Conditions for an energy difference from 2-RDM bounds: 8 electrons in 6 orbitals of [HS···CH₃···SH]⁻ with C 1.91 Å from S5 and 3.01 Å from S7

The reacting complex [HS···CH₃···SH]⁻, with C 1.91 Å from S5 and 3.01 Å from S7, in a straight line. Its heavy atoms lie in the xy plane. Bond lengths in Å: S5–H6 1.33. We keep 8 electrons in 6 localized RHF/cc-pVDZ orbitals, and freeze the other 36. Filled in the mean field: 1 = σ(S5–H6), 2 = σ(C–S5), 3 = pz(S5), 4 = p(S7). Empty: 5 = σ*(C–S5), 6 = σ*(S5–H6).

H = Σ h_pq E_pq + ½ Σ (pq|rs)(E_pq E_rs − δ_qr E_ps), where E_pq = a_p†a_q + b_p†b_q, and a and b annihilate up and down electrons. Our bounds are for this finite model, defined by these rounded integrals, with h_pq = h_qp, (pq|rs) = (qp|rs) = (rs|pq) and all others zero. Repulsion integrals under 4 were replaced by their mean field. All energies are in millihartree.
h11 = −2868, h22 = −2778, h33 = −2422, h44 = −1249, h55 = −2002, h66 = −2089, h12 = −164, h14 = −3, h15 = 65, h16 = −172, h24 = −19, h25 = 197, h26 = −71, h45 = 111, h56 = 14
(11|11) = 635, (11|22) = 357, (11|33) = 392, (11|44) = 109, (11|55) = 314, (11|66) = 543, (22|22) = 571, (22|33) = 387, (22|44) = 143, (22|55) = 490, (22|66) = 352, (33|33) = 463, (33|44) = 111, (33|55) = 338, (33|66) = 383, (44|44) = 440, (44|55) = 165, (44|66) = 108, (55|55) = 500, (55|66) = 311, (66|66) = 521
(12|12) = 16, (13|13) = 26, (15|15) = 12, (16|16) = 129, (23|23) = 26, (25|25) = 121, (26|26) = 15, (35|35) = 15, (36|36) = 20, (45|45) = 8, (56|56) = 12
(11|12) = 25, (11|15) = −9, (11|16) = −47, (11|24) = 9, (11|25) = −68, (11|26) = 23, (11|45) = −22, (11|56) = −15, (22|12) = 18, (22|15) = −24, (22|16) = 58, (22|24) = 4, (22|25) = 8, (22|26) = 17, (22|45) = −33, (22|56) = −11, (33|12) = 10, (33|15) = −5, (33|16) = 67, (33|24) = 10, (33|25) = −77, (33|26) = 7, (33|45) = −24, (44|15) = −5, (44|25) = 28, (44|45) = 34, (55|12) = 7, (55|15) = −19, (55|16) = 48, (55|25) = 66, (55|26) = 8, (55|45) = −31, (55|56) = −5, (66|12) = 14, (66|16) = −48, (66|24) = 8, (66|25) = −68, (66|26) = 13, (66|45) = −21, (66|56) = −7
(12|15) = −12, (12|25) = −6, (12|26) = 13, (12|56) = −11, (13|23) = 9, (13|35) = −5, (13|36) = 19, (15|16) = −4, (15|25) = −6, (15|26) = −10, (15|56) = 10, (16|25) = −25, (16|45) = −4, (16|56) = 6, (23|35) = −18, (23|36) = 6, (24|25) = −11, (26|56) = −13, (35|36) = −4

Let Δ be the energy of the lowest doublet with 7 electrons less that of the lowest singlet with 8, which is an ionization energy within these orbitals. The difference of two lower bounds only estimates Δ. A rigorous window takes each lower bound against the other state's upper bound, so its width is the sum of the two gaps. Which conditions narrow it? The variational 2-RDM (two-electron reduced density matrix) lower bound, or bootstrap, is a semidefinite program. Its unknowns are the one- and two-body moments (expectation values), and it minimizes ⟨H⟩ under conditions that the true state meets. The moments that it finds, the minimizer, need not be those of any state. They can be taken real, and averaged over spin rotations and the changes of orbitals' signs that leave H unchanged. For an open shell, averaging over rotations makes the program smaller but the bound weaker. We start with the sum rules ⟨N⟩ = 8, ⟨E_pq N⟩ = 8⟨E_pq⟩ and ⟨S²⟩ = 0 for the singlet, or ⟨N⟩ = 7, ⟨E_pq N⟩ = 7⟨E_pq⟩ and ⟨S²⟩ = ¾ for the doublet, and with ⟨O†O⟩ ≥ 0 for every O that removes two electrons (the P condition), adds two (Q) or moves one (G). At each step we try further conditions, going on to larger ones, up to a limit, if none gains much. We shortlist them by their results, and from that list keep for both states the cheapest that narrows the window at least half as much as the best. Where a cost differs between the states we give the larger.

For orbital 1, say, α1 = a1†a1, β1 = b1†b1, α1′ = 1 − α1, n1 = E11, m1 = 2 − n1, S1 is its spin, and z1, s1 and d1 project on zero, single and double occupation. Numbers are computed in floating point unless they are called proved. Proved bounds are rounded outwards. Unproved energies and gains can be off by 1 in their last digit, as we round them so that they add up. Working uses the printed numbers, an expectation value given without working uses the unrounded moments, and a 0 may be a small number rounded.

The upper bounds come from trial states. Their main configurations are given as the number of electrons in each orbital, with their weights rounded down.
With 8 electrons, the lowest singlet eigenvector is at −10691.358, with 222200 97.9%, 202220 1.0%, 022202 0.82%, 112211 0.09%, 112220 0.03%, 220202 0.02%.
With 7 electrons, the lowest doublet eigenvector is at −10615.205, with 222100 96.6%, 202120 1.0%, 022102 0.80%, 212110 0.43%, 212200 0.37%, 222010 0.30%.
They put Δ at 76.153.

Step 1. P, Q and G leave gaps of 0.912 and 1.504. So the difference of the two lower bounds has an error of −0.592, and the window on Δ has width 2.416.

We look at the singlet. We show a few of the moments, rounded, in units of 10⁻⁵. We mostly pick ones that differ a lot from the trial state's, or that a test below depends on.
moment | meaning | trial state | minimizer
d6 | σ*(S5–H6) doubly occupied | 883 | 943
m1n5 | holes in σ(S5–H6) times electrons in σ*(C–S5) | 223 | 492
m2n6 | holes in σ(C–S5) times electrons in σ*(S5–H6) | 191 | 481
n5n6 | electrons in σ*(C–S5) times electrons in σ*(S5–H6) | 144 | 565
E52² | a pair from σ(C–S5) to σ*(C–S5) | −19977 | −20375
E61² | a pair from σ(S5–H6) to σ*(S5–H6) | −18178 | −18563
E21E65 | electrons from σ(S5–H6) to σ(C–S5) and from σ*(C–S5) to σ*(S5–H6) | 1131 | 1483
Against the trial state, the minimizer changes the terms of H that move no electrons by +0.99. Among the others, it saves most on moving a pair from σ(S5–H6) to σ*(S5–H6) (−0.50), then a pair from σ(C–S5) to σ*(C–S5) (−0.48), then two electrons from σ(S5–H6) and σ(C–S5) to σ*(C–S5) and σ*(S5–H6) (−0.44).
With K = n5 + n6 electrons excited, ⟨K(K − 1)⟩/⟨K⟩ would be 1 for double excitations alone. It is 1.01 in the trial state and 1.22 in the minimizer, whose excitations come in larger bunches.

To find the numbered tests, we scan thousands of simple inequalities at the minimizer, and pick a few that it breaks, favouring short ones with a large estimated gain.

Erdahl's T2 condition is ⟨O†O + OO†⟩ ≥ 0 for any sum O of products of a creator followed by two annihilators. The three-body terms cancel.
(1) This tests the amplitude for moving two electrons from σ(S5–H6) and σ*(C–S5) to σ(C–S5) and σ*(S5–H6) with the T2 operators u = b6†a1a6, v = b6†a2a5 and w = b5†a2a6, writing (u,v) for ⟨u†v + vu†⟩.
(u,u) = ⟨α1α6β6′ + α1′α6′β6⟩ = ⟨α6 − α1′α6 + α1′β6 − α6β6⟩ = 976 − 922 + 905 − 943 = 16
(v,v) = ⟨α2α5β6′ + α2′α5′β6⟩ = ⟨α5 − α2′α5 + α2′β6 − α5β6⟩ = 1179 − 1119 + 128 − 158 = 30
(w,w) = ⟨α2β5′α6 + α2′β5α6′⟩ = ⟨α6 + α2′β5 − α2′α6 − β5α6⟩ = 976 + 1099 − 112 − 158 = 1805
(u,v) = ⟨a1†a6†a5a2⟩ = 12
(u,w) = ⟨−a2†b6†b5a1⟩ = −335
(v,w) = ⟨−a6†b6†b5a5⟩ = −267
For O = 3u + 2v + w, (O,O) = 9(16) + 4(30) + 1805 + 12(12) + 6(−335) + 4(−267) = −865, which is impossible. The trial state gives 545. Mixing in 865/1410 ≈ 61% of the trial state would repair it, so alone it can close at most that much of the gap.

We look at the doublet.
moment | meaning | trial state | minimizer
d6 | σ*(S5–H6) doubly occupied | 871 | 956
S1·S4 | spin correlation of σ(S5–H6) and p(S7) | 1 | 366
S4·S5 | spin correlation of p(S7) and σ*(C–S5) | −7 | −537
S4·S6 | spin correlation of p(S7) and σ*(S5–H6) | −1 | 349
E52² | a pair from σ(C–S5) to σ*(C–S5) | −20654 | −21247
Against the trial state, the minimizer changes the terms of H that move no electrons by +2.21. Among the others, it saves most on moving a pair from σ(C–S5) to σ*(C–S5) (−0.72), then two electrons from σ(S5–H6) and σ(C–S5) to σ*(C–S5) and σ*(S5–H6) (−0.70), then a pair from σ(S5–H6) to σ*(S5–H6) (−0.63).

(2) X = β4 + α6 − β6 takes integer values, so X(X − 1) ≥ 0.
⟨½X(X − 1)⟩ = ⟨β6 + β4α6 − β4β6 − α6β6⟩ = 993 + 390 − 623 − 956 = −196, which is impossible. The trial state gives 53.

(3) This tests the amplitude for moving two electrons from σ(S5–H6) and σ*(C–S5) to σ(C–S5) and σ*(S5–H6) with the T2 operators u = b6†a1a6 and v = b5†a2a6.
(u,u) = ⟨α1α6β6′ + α1′α6′β6⟩ = ⟨α6 − α1′α6 + α1′β6 − α6β6⟩ = 993 − 936 + 918 − 956 = 19
(v,v) = ⟨α2β5′α6 + α2′β5α6′⟩ = ⟨α6 + α2′β5 − α2′α6 − β5α6⟩ = 993 + 1223 − 189 − 246 = 1781
(u,v) = ⟨−a2†b6†b5a1⟩ = −366
For O = 6u + v, (O,O) = 36(19) + 1781 + 12(−366) = −1927, which is impossible. The trial state gives 281.

T2′ extends T2 by letting each of its two squares add its own single annihilators, on any of the same orbitals, to O. Braces limit O to some orbitals. Three sets in braces give the orbitals for each of O's three factors. We can ask that a few orbitals have a positive reduced density matrix, with only the electron numbers and spins that the other orbitals can complete. Its higher moments are new unknowns, shared with any other condition on those orbitals.
A condition's cost is its number of Lagrange multipliers: one for an equation or inequality, and r(r + 1)/2 for each spin block with r rows, which makes 2034 for P, Q and G. Its gain is the rise in the bound when we add it and solve again.
To search for good orbitals for a type of condition, we estimate the gains of many choices for one state, solve with up to three of the most promising, and list the best for that state. Other candidates may just take the orbitals of a numbered test. In all we solve with 15 conditions, and list 8.
condition | cost | singlet's gain | doublet's gain | error | width
(1) alone | 1 | 0.238 | 0.051 | −0.779 | 2.127
(3) alone | 1 | 0.134 | 0.133 | −0.593 | 2.149
(2) for every choice of orbitals | 30 | 0.001 | 0.023 | −0.570 | 2.392
T2 on {5,6}†{6}{1,2} | 46 | 0.146 | 0.184 | −0.554 | 2.086
T2′ on {5,6} | 81 | 0.004 | 0.000 | −0.596 | 2.412
T2′ on {4,6} | 81 | 0.000 | 0.016 | −0.576 | 2.400
density matrix of {1,5,6} | 104 | 0.239 | 0.312 | −0.519 | 1.865
T2 on {5,6}†{1,2}{1,5,6} | 308 | 0.462 | 0.524 | −0.530 | 1.430
We keep the density matrix of {1,5,6}, and the gaps become 0.673 and 1.192.

Step 2. The doublet has the larger gap. The unit is now 10⁻⁴.
moment | meaning | trial state | minimizer
z1 | σ(S5–H6) empty | 83 | 89
S1·S4 | spin correlation of σ(S5–H6) and p(S7) | 0 | 39
S4·S5 | spin correlation of p(S7) and σ*(C–S5) | −1 | −78
S4·S6 | spin correlation of p(S7) and σ*(S5–H6) | 0 | 37
E54 | an electron from p(S7) to σ*(C–S5) | 505 | 475

T1 is like T2, but for products of three annihilators. The negative eigenvalues of the whole T1 matrix, over spin orbitals, add up to −445 in those units, with most weight on products of the orbitals 245 (30%), 146 (24%), 125 (7%) and 156 (5%). Those of T2 add up to −1915, led by 5†45 (10%), 4†25 (7%), 1†14 (6%) and 4†16 (6%).

(4) X = α1′ + α4 + β6 − β1′ − α6 takes integer values, so X(X − 1) ≥ 0.
⟨½X(X − 1)⟩ = ⟨β1′ + α6 − α1′β1′ + α1′α4 − β1′α4 − α1′α6 + β1′α6 + α1′β6 − β1′β6 − α4α6 + α4β6 − α6β6⟩ = 99 + 100 − 89 + 41 − 66 − 92 + 91 + 91 − 92 − 65 + 40 − 96 = −38, which is impossible. The trial state gives 12.3. So alone it can close at most 38/50.3 ≈ 76% of the gap.

(5) The spin of p(S7) can couple to σ(S5–H6) only while that holds one electron, and S1·S4 is −¾ in a singlet and ¼ in a triplet. So S1·S4 ≤ ¼ s1.
⟨¼ s1 − S1·S4⟩ = ¼(21) − 39 ≈ −34, which is impossible. The trial state gives 5.6.

We solve with 24 conditions, and list 11. From a long list like this one we also drop some at random, but never the best of all for that state.
condition | cost | singlet's gain | doublet's gain | error | width
(5) alone | 1 | 0.000 | 0.012 | −0.507 | 1.853
(4) alone | 1 | 0.000 | 0.018 | −0.501 | 1.847
(5) for every choice of orbitals | 30 | 0.003 | 0.031 | −0.491 | 1.831
(4) for every choice of orbitals | 60 | 0.000 | 0.019 | −0.500 | 1.846
T2′ on {1,2} | 81 | 0.006 | 0.002 | −0.523 | 1.857
T2′ on {4,5} | 81 | 0.000 | 0.019 | −0.500 | 1.846
density matrices of {1,4,6} and {2,4,5} | 208 | 0.001 | 0.135 | −0.385 | 1.729
T1 on {1,2,5,6} | 220 | 0.281 | 0.161 | −0.639 | 1.423
T1 on {1,5,6}{1,5,6}{2,4,5,6} | 379 | 0.256 | 0.330 | −0.445 | 1.279
T2′ on {2,4,5} | 606 | 0.000 | 0.101 | −0.418 | 1.764
T2′ on {1,2,6}†{6}{1,2,4,5} | 673 | 0.248 | 0.350 | −0.417 | 1.267
We keep T1 on {1,2,5,6}, and the gaps become 0.392 and 1.031. The window is narrower, but the two errors cancel less well than before.

Step 3. The doublet has the larger gap.
moment | meaning | trial state | minimizer
d5 | σ*(C–S5) doubly occupied | 116 | 123
m2n5 | holes in σ(C–S5) times electrons in σ*(C–S5) | 503 | 517
S1·S4 | spin correlation of σ(S5–H6) and p(S7) | 0 | 37
S4·S5 | spin correlation of p(S7) and σ*(C–S5) | −1 | −67
E63² | a pair from pz(S5) to σ*(S5–H6) | −332 | −634

(6) The spin of σ*(C–S5) can't pair fully with σ(C–S5) and p(S7) at once. They have spin j ≤ 1, and its product with a spin ½ is at least −(j + 1)/2. So S5·(S2 + S4) ≥ −s5.
⟨s5 + S2·S5 + S4·S5⟩ = 78 + (−36) + (−67) = −25, which is impossible. The trial state gives 53.

(7) X = α4 + α5 − α2′ takes integer values, so X(X − 1) ≥ 0.
⟨½X(X − 1)⟩ = ⟨α2′ − α2′α4 − α2′α5 + α4α5⟩ = 165 − 94 − 141 + 50 = −20, which is impossible. The trial state gives 5.2. So alone it can close at most 20/25.2 ≈ 79% of the gap.

We solve with 26 conditions, and list 11.
condition | cost | singlet's gain | doublet's gain | error | width
(7) alone | 1 | 0.000 | 0.021 | −0.618 | 1.402
T2′ on {4,5} | 81 | 0.000 | 0.023 | −0.616 | 1.400
density matrix of {2,4,5} | 104 | 0.000 | 0.152 | −0.487 | 1.271
T1 on {1,2,4,5} | 220 | 0.000 | 0.126 | −0.513 | 1.297
T2′ on {1,6}†{6}{1,2,5} | 231 | 0.022 | 0.080 | −0.581 | 1.321
density matrices of {1,4,6}, {2,4,5} and {4,5,6} | 312 | 0.008 | 0.186 | −0.461 | 1.229
T2′ on {2,4,5} | 606 | 0.000 | 0.135 | −0.504 | 1.288
T2′ on {1,2,6}†{2,5,6}{2,5,6} | 675 | 0.142 | 0.161 | −0.620 | 1.120
density matrix of {1,2,5,6} | 846 | 0.359 | 0.592 | −0.406 | 0.472
T1 on {1,2,4,5,6} | 875 | 0.028 | 0.412 | −0.255 | 0.983
T2 on {1,5,6}†{1,2,6}{2,4,5} | 1626 | 0.182 | 0.454 | −0.367 | 0.787
We keep the density matrix of {1,2,5,6}, and the gaps become 0.033 and 0.439.

Step 4. The doublet has the larger gap.
moment | meaning | trial state | minimizer
S1·S4 | spin correlation of σ(S5–H6) and p(S7) | 0 | 39
S4·S5 | spin correlation of p(S7) and σ*(C–S5) | −1 | −47
S4·S6 | spin correlation of p(S7) and σ*(S5–H6) | 0 | 30
E54 | an electron from p(S7) to σ*(C–S5) | 505 | 479
E61E52 | electrons from σ(S5–H6) to σ*(S5–H6) and from σ(C–S5) to σ*(C–S5) | 454 | 491

(8) This tests the spins and occupations of σ(S5–H6), p(S7) and σ*(S5–H6) with the T2 operators u = a4†a1a6 and v = b4†a1b6.
(u,u) = ⟨α1α4′α6 + α1′α4α6′⟩ = ⟨α6 + α1′α4 − α1′α6 − α4α6⟩ = 96 + 37 − 88 − 60 = −15, which is already impossible
(v,v) = ⟨α1β4′β6 + α1′β4β6′⟩ = ⟨β6 + α1′β4 − α1′β6 − β4β6⟩ = 96 + 63 − 86 − 60 = 13
(u,v) = ⟨a4†b6†b4a6⟩ = −20
For O = 3u + v, (O,O) = 9(−15) + 13 + 6(−20) = −242, which is impossible. The trial state gives 80. So alone it can close at most 242/322 ≈ 75% of the gap.

We solve with 11 conditions, and list 5.
condition | cost | singlet's gain | doublet's gain | error | width
(8) alone | 1 | 0.000 | 0.005 | −0.401 | 0.467
T2′ on {2,4,5} | 606 | 0.000 | 0.063 | −0.343 | 0.409
T1 on {1,2,3,4,5} | 875 | 0.001 | 0.214 | −0.193 | 0.257
T2′ on {1,5,6}†{1,2}{2,4,5} | 1066 | 0.000 | 0.131 | −0.275 | 0.341
density matrices of {1,2,4,5} and {2,3,4,5} | 1692 | 0.011 | 0.369 | −0.048 | 0.092
We keep T1 on {1,2,3,4,5}, and the gaps become 0.032 and 0.225.

For comparison, P, Q and G would leave 0.134 and 0.260 with all of T1 at a cost of 2695, or 0.001 and 0.006 with all of T2′ at a cost of 30201.

For the member of the multiplet with Sz = S, which S₊ annihilates, instead of the average over rotations, P, Q and G alone would cost 5772 and leave an energy gap of 1.046 for the doublet.

For the conditions that we kept, the Lagrange multipliers write H as a constant plus terms with nonnegative expectation values (a sum-of-squares certificate, too long to print). Rounding them and the trial states, checking in exact arithmetic and rounding the result outwards proves −10691.390 ≤ E(singlet) ≤ −10691.358 and −10615.430 ≤ E(doublet) ≤ −10615.204.
So 75.928 ≤ Δ ≤ 76.186.